Free energy of the spin-½ XXZ model on the bilayer square lattice with two types of bond at T = 4

The infinite bilayer square lattice has sites A and B in each cell (x,y). With a bare letter meaning cell 0, the bonds of type 1 are the translates of A–A(1,0), A–B and B–B(1,0); those of type 2 are the translates of A–A(0,1) and B–B(0,1). Each site has Pauli matrices X, Y, Z, and H is the sum of −XᵢXⱼ − YᵢYⱼ − (1/2) ZᵢZⱼ over bonds of type 1 and −(1/4) XᵢXⱼ − (1/4) YᵢYⱼ − (1/8) ZᵢZⱼ over bonds of type 2. Bound f = −T ln tr e^(−H/T) per site.

Bounds are rounded outwards (lower ones down, upper ones up). Gaps and their scale Δ come from the printed numbers, and Δ is rounded up.

Cover the lattice with copies of a tile of N sites. The product of their Gibbs states gives Nf ≤ −T ln tr e^(−H_tile/T) + ⟨cut bonds⟩ (Gibbs–Bogoliubov).

The tile 1 = A, 2 = B has these levels, with Sᶻ = ΣZᵢ/2.
Sᶻ = 0: on ↑↓, ↓↑, [1/2, −2; −2, 1/2] gives −3/2, 5/2
Sᶻ = ±1: −1/2
The trace is e^(3/8) + 2e^(1/8) + e^(−5/8) ≈ 4.25655, and the cut bonds average zero, so f ≤ −2.8969.

The tile 1 = A(−1,0), 2 = B(−1,0), 3 = A, 4 = B, repeated by (2,0) and (0,1), has these levels.
Sᶻ = 0: on ↑↑↓↓, ↑↓↑↓, ↑↓↓↑, ↓↑↑↓, ↓↑↓↑, ↓↓↑↑, [0, 0, −2, −2, 0, 0; 0, 0, −2, −2, 0, 0; −2, −2, 2, 0, −2, −2; −2, −2, 0, 2, −2, −2; 0, 0, −2, −2, 0, 0; 0, 0, −2, −2, 0, 0] gives 1 − √33, 0 (×3), 2, 1 + √33
Sᶻ = ±1: on ↑↑↑↓, ↑↑↓↑, ↑↓↑↑, ↓↑↑↑, [0, −2, −2, 0; −2, 0, 0, −2; −2, 0, 0, −2; 0, −2, −2, 0] gives −4, 0 (×2), 4
Sᶻ = ±2: −2
The trace is e^(1.1861) + 2e^(1) + 2e^(1/2) + 7 + e^(−1/2) + 2e^(−1) + e^(−1.686) ≈ 20.536, so f ≤ −3.0221.

These are the bounds from the tiles found to keep the most squared coupling, with times that leave out that search.
N | bonds kept | f ≤ | time
2 | 1 of 5 | −2.8969 | 0.01 s
4 | 4 of 10 | −3.0221 | <0.01 s
6 | 7 of 15 | −3.0624 | 0.01 s
8 | 10 of 20 | −3.0825 | 0.02 s
10 | 13 of 25 | −3.0946 | 0.07 s
12 | 16 of 30 | −3.1027 | 1 s

Now order the sites by y, then x, then letter. Give each a shield, a few earlier sites, and let h be its bonds to earlier sites. By strong subadditivity, f is at least the mean over sites of ⟨h⟩ − T[S(site and shield) − S(shield)]. Each term alone is at least −T ln λmax(R), where R is e^(−h/T) traced over the site.
A has the earlier neighbours A(−1,0), A(0,−1), and R has eigenvalues 2.070, 2.144 (×2), 2.192. Its shield then grows by B(−1,0), A(1,−1), B(0,−1), B(1,−1).
B has the earlier neighbours A, B(−1,0), B(0,−1), and R has eigenvalues 2.009 (×2), 2.247 (×2), 2.306 (×2), 2.523 (×2). Its shield then grows by B(1,−1), B(2,−1), A(1,−1).
So −2 ln(2.192 × 2.523) gives f ≥ −3.43. The Markov entropy decomposition instead minimizes that mean over density matrices that agree wherever their images under H's symmetries overlap, with shields grown to k sites. Its gap to the best tiling's f ≤ −3.1027 is given relative to Δ = 0.400, the most that the best lower bound lets f lie below −T ln 2.
k | unknown averages | f ≥ | gap/Δ | time
2 | 23 | −3.2920 | 47% | 0.2 s
3 | 36 | −3.2165 | 28% | 0.1 s
4 | 115 | −3.1877 | 21% | 0.3 s
5 | 461 | −3.1747 | 18% | 2 s
6 | 1435 | −3.1721 | 17% | 23 s

These are some uncertified averages in the density matrices that attain those bounds, with a dash where none of them holds the sites.
average | k = 2 | k = 3 | k = 6
⟨XX⟩ on A, A(1,0) | 0.271 | 0.237 | 0.226
⟨ZZ⟩ on A, A(1,0) | 0.039 | 0.051 | 0.060
⟨XX⟩ on A, B | 0.279 | 0.246 | 0.231
⟨ZZ⟩ on A, B | 0.039 | 0.051 | 0.058
⟨XX⟩ on A, A(0,1) | 0.214 | 0.191 | 0.073
⟨ZZ⟩ on A, A(0,1) | 0.026 | 0.028 | 0.024
⟨XX⟩ on A, B(−1,0) | 0.529 | 0.145 | 0.110
⟨XX⟩ on A(−1,0), A(0,−1) | 0.477 | 0.413 | 0.047
⟨XX⟩ on A(0,−1), B(−1,0) | – | 0.460 | 0.041

With translations as the only lattice symmetry, k = 4 gives −3.1957. For comparison, the high-temperature series −T ln 2 − (225/128)T⁻¹ + (97/128)T⁻² + (11851/16384)T⁻³ is no bound. It is set beside the bounds on f here.
T | k = 4 ≥ | tiles ≤ | series
16 | −11.200 | −11.181 | −11.197
8 | −5.760 | −5.721 | −5.752
4 | −3.188 | −3.102 | −3.153
2 | −2.161 | −1.963 | −1.985
1 | −1.915 | −1.581 | −0.970